Effective mass along ∇x from the ground state's density, in a face-centred cubic lattice with space group F23

In the infinite continuum, H = −∇² + (∇²√ρ)/√ρ has ground state √ρ, where

ρ = 1 − 0.35 C₁ + 0.35 C₂ + 0.06 C₃
C₁ = cos x cos y cos z
C₂ = sin x sin y sin z
C₃ = cos(4x + 2y) + cos(4x − 2y) + cyclic

For small k along ∇x the lowest band is φ|k|². Bound φ = m/m*, which is also a mean-field condensate's superfluid fraction at this density. “+ cyclic” adds the two images, under x → y → z → x, of all the terms before it in its sum.

Bounds are rounded outwards (lower ones down, upper ones up). Percentages come from the printed numbers.

For periodic u, the state √ρ exp(iκ(x + u)) has energy κ²J, where J = ⟨ρ|∇(x + u)|²⟩ is a mean over the cell. The best u is exact to order κ², so φ = min J. Subdividing the cell proves 0.28 ≤ ρ ≤ 1.72, so φ ≥ 0.28. By Cauchy–Schwarz, any conserved current also gives a lower bound. A uniform one gives φ ≥ 1/⟨1/ρ⟩ ≥ 0.95, and straight streamlines (Leggett) the mean of each line's harmonic mean, φ ≥ 0.95. At fixed x, ρ averages to 1, so no u(x) improves on φ ≤ 1.

Any u has a residual r = ∇·ρ∇(x + u), and correcting it would lower J by exactly ⟨r (−∇·ρ∇)⁻¹ r⟩. Replacing ρ there by its extremes puts the minimum between J − R/0.28 and J − R/1.72, where R = ⟨r (−∇²)⁻¹ r⟩. These 40 waves are needed, with −∇²f = tf:

wave | t | mean square
f₁ = cos x sin y sin z | 3 | 1/8
f₂ = sin x cos y cos z | 3 | 1/8
f₃ = sin 4x cos 2y | 20 | 1/4
f₄ = sin 2x cos 4z | 20 | 1/4
f₅ = sin 2x | 4 | 1/2
f₆ = sin 2x cos 2y | 8 | 1/4
f₇ = sin 2x cos 2z | 8 | 1/4
f₈ = sin 2y sin 2z | 8 | 1/4
f₉ = cos 3x sin y sin z | 11 | 1/8
f₁₀ = sin 3x cos y cos z | 11 | 1/8
f₁₁ = cos x sin 3y sin z | 11 | 1/8
f₁₂ = sin x cos 3y cos z | 11 | 1/8
f₁₃ = cos x sin y sin 3z | 11 | 1/8
f₁₄ = sin x cos y cos 3z | 11 | 1/8
f₁₅ = cos 2x sin 2y sin 2z | 12 | 1/8
f₁₆ = sin 2x cos 2y cos 2z | 12 | 1/8
f₁₇ = cos 3x sin 3y sin z | 19 | 1/8
f₁₈ = sin 3x cos 3y cos z | 19 | 1/8
f₁₉ = cos 3x sin y sin 3z | 19 | 1/8
f₂₀ = sin 3x cos y cos 3z | 19 | 1/8
f₂₁ = cos x sin 3y sin 3z | 19 | 1/8
f₂₂ = sin x cos 3y cos 3z | 19 | 1/8
f₂₃ = sin 4x cos 2y cos 2z | 24 | 1/8
f₂₄ = sin 2x cos 2y cos 4z | 24 | 1/8
f₂₅ = cos 5x sin y sin z | 27 | 1/8
f₂₆ = sin 5x cos y cos z | 27 | 1/8
f₂₇ = cos x sin 5y sin z | 27 | 1/8
f₂₈ = sin x cos 5y cos z | 27 | 1/8
f₂₉ = cos x sin y sin 5z | 27 | 1/8
f₃₀ = sin x cos y cos 5z | 27 | 1/8
f₃₁ = cos 5x sin 3y sin z | 35 | 1/8
f₃₂ = sin 5x cos 3y cos z | 35 | 1/8
f₃₃ = cos 3x sin y sin 5z | 35 | 1/8
f₃₄ = sin 3x cos y cos 5z | 35 | 1/8
f₃₅ = cos x sin 5y sin 3z | 35 | 1/8
f₃₆ = sin x cos 5y cos 3z | 35 | 1/8
f₃₇ = sin 6x cos 2y cos 4z | 56 | 1/8
f₃₈ = sin 4x cos 6y cos 2z | 56 | 1/8
f₃₉ = sin 8x | 64 | 1/2
f₄₀ = sin 8x cos 4y | 80 | 1/4

∇x·∇C₁ = −f₂, ∇x·∇C₂ = f₁ and ∇x·∇C₃ = −8 f₃ − 4 f₄. So u = 0 has r = 0.35 f₁ + 0.35 f₂ − 0.48 f₃ − 0.24 f₄ and R = 0.35²×(1/8)/3 + 0.35²×(1/8)/3 + 0.48²×(1/4)/20 + 0.24²×(1/4)/20 ≈ 0.01381, giving 0.950 ≤ φ ≤ 0.992, which gains nothing from below. Next vary u in f₁, f₂ and f₃.

−∇·(C₁∇f₁) = (1/2) f₈ + (3/4) f₁₅
−∇·(C₂∇f₁) = (1/4) f₅ − (1/2) f₆ − (1/2) f₇ + (3/4) f₁₆
−∇·(C₃∇f₁) = (3/2) f₉ − (3/2) f₁₁ + (3/2) f₁₃ + (1/2) f₁₇ − (1/2) f₁₉ − (1/2) f₂₁ − (5/2) f₂₅ − (5/2) f₂₇ + (5/2) f₂₉ + (9/2) f₃₁ + (9/2) f₃₃ + (9/2) f₃₅
−∇·(C₁∇f₂) = (1/4) f₅ + (1/2) f₆ + (1/2) f₇ + (3/4) f₁₆
−∇·(C₂∇f₂) = (1/2) f₈ − (3/4) f₁₅
−∇·(C₃∇f₂) = (3/2) f₁₀ − (3/2) f₁₂ + (3/2) f₁₄ − (1/2) f₁₈ + (1/2) f₂₀ + (1/2) f₂₂ + (5/2) f₂₆ + (5/2) f₂₈ − (5/2) f₃₀ + (9/2) f₃₂ + (9/2) f₃₄ + (9/2) f₃₆
−∇·(C₁∇f₃) = (7/2) f₁₀ + (9/2) f₁₈ + (11/2) f₂₆ + (13/2) f₃₂
−∇·(C₂∇f₃) = −(7/2) f₉ + (9/2) f₁₇ + (11/2) f₂₅ − (13/2) f₃₁
−∇·(C₃∇f₃) = 12 f₂₃ + 12 f₂₄ + 28 f₃₇ + 28 f₃₈ + 16 f₃₉ + 20 f₄₀

With coefficients c₁, c₂ and c₃, J = 1 − 0.0875 c₁ − 0.0875 c₂ + 0.24 c₃ + 0.375 c₁² + 0.375 c₂² + 5 c₃². Near its minimum, u = 0.12 f₁ + 0.12 f₂ − 0.02 f₃ has J ≈ 0.98700 and
r = −0.01 f₁ − 0.01 f₂ − 0.08 f₃ − 0.24 f₄ + 0.042 f₆ + 0.042 f₇ − 0.0353 f₉ − 0.0353 f₁₀ + 0.0108 f₁₁ + 0.0108 f₁₂ − 0.0108 f₁₃ − 0.0108 f₁₄ + 0.063 f₁₅ + 0.0279 f₁₇ − 0.0279 f₁₈ + 0.0036 f₁₉ − 0.0036 f₂₀ + 0.0036 f₂₁ − 0.0036 f₂₂ + 0.0144 f₂₃ + 0.0144 f₂₄ + 0.0565 f₂₅ − 0.0565 f₂₆ + 0.018 f₂₇ − 0.018 f₂₈ − 0.018 f₂₉ + 0.018 f₃₀ − 0.0779 f₃₁ − 0.0779 f₃₂ − 0.0324 f₃₃ − 0.0324 f₃₄ − 0.0324 f₃₅ − 0.0324 f₃₆ + 0.0336 f₃₇ + 0.0336 f₃₈ + 0.0192 f₃₉ + 0.024 f₄₀.
Then R ≈ 0.00111 (its largest parts being 65% from f₄, 7.2% from f₃ and 5.0% from f₆), so 0.9830 ≤ φ ≤ 0.9864. The best u has the symmetry of ∇x·∇ρ, and all such waves up to a cutoff give:

symmetrized waves in u | J ≤ | φ ≥ | φ ≤ | width/(1 − φ) | time
27 with t ≤ 20 | 0.98597 | 0.98540 | 0.98588 | 3.4% | 1 ms
63 with t ≤ 36 | 0.985824 | 0.985723 | 0.985808 | 0.60% | 4 ms
150 with t ≤ 68 | 0.985798 | 0.985776 | 0.985794 | 0.13% | 3 ms
308 with t ≤ 108 | 0.98579067 | 0.98578951 | 0.98579049 | 0.0069% | 11 ms

So 1.0144143 ≤ m*/m ≤ 1.0144154. Second order in ρ − 1 gives 1 − 0.01381, which is provably too high, by about 2.8% of 1 − φ.

Changing the modulation gives:

ρ | second order | certified φ
1 − 0.175 C₁ + 0.175 C₂ + 0.03 C₃ | 0.9965 | [0.9965, 0.9966]
1 + 0.35 C₂ + 0.06 C₃ | 0.9913 | [0.9910, 0.9911]
1 − 0.35 C₁ + 0.06 C₃ | 0.9913 | [0.9911, 0.9912]
1 − 0.35 C₁ + 0.35 C₂ | 0.9898 | [0.9896, 0.9897]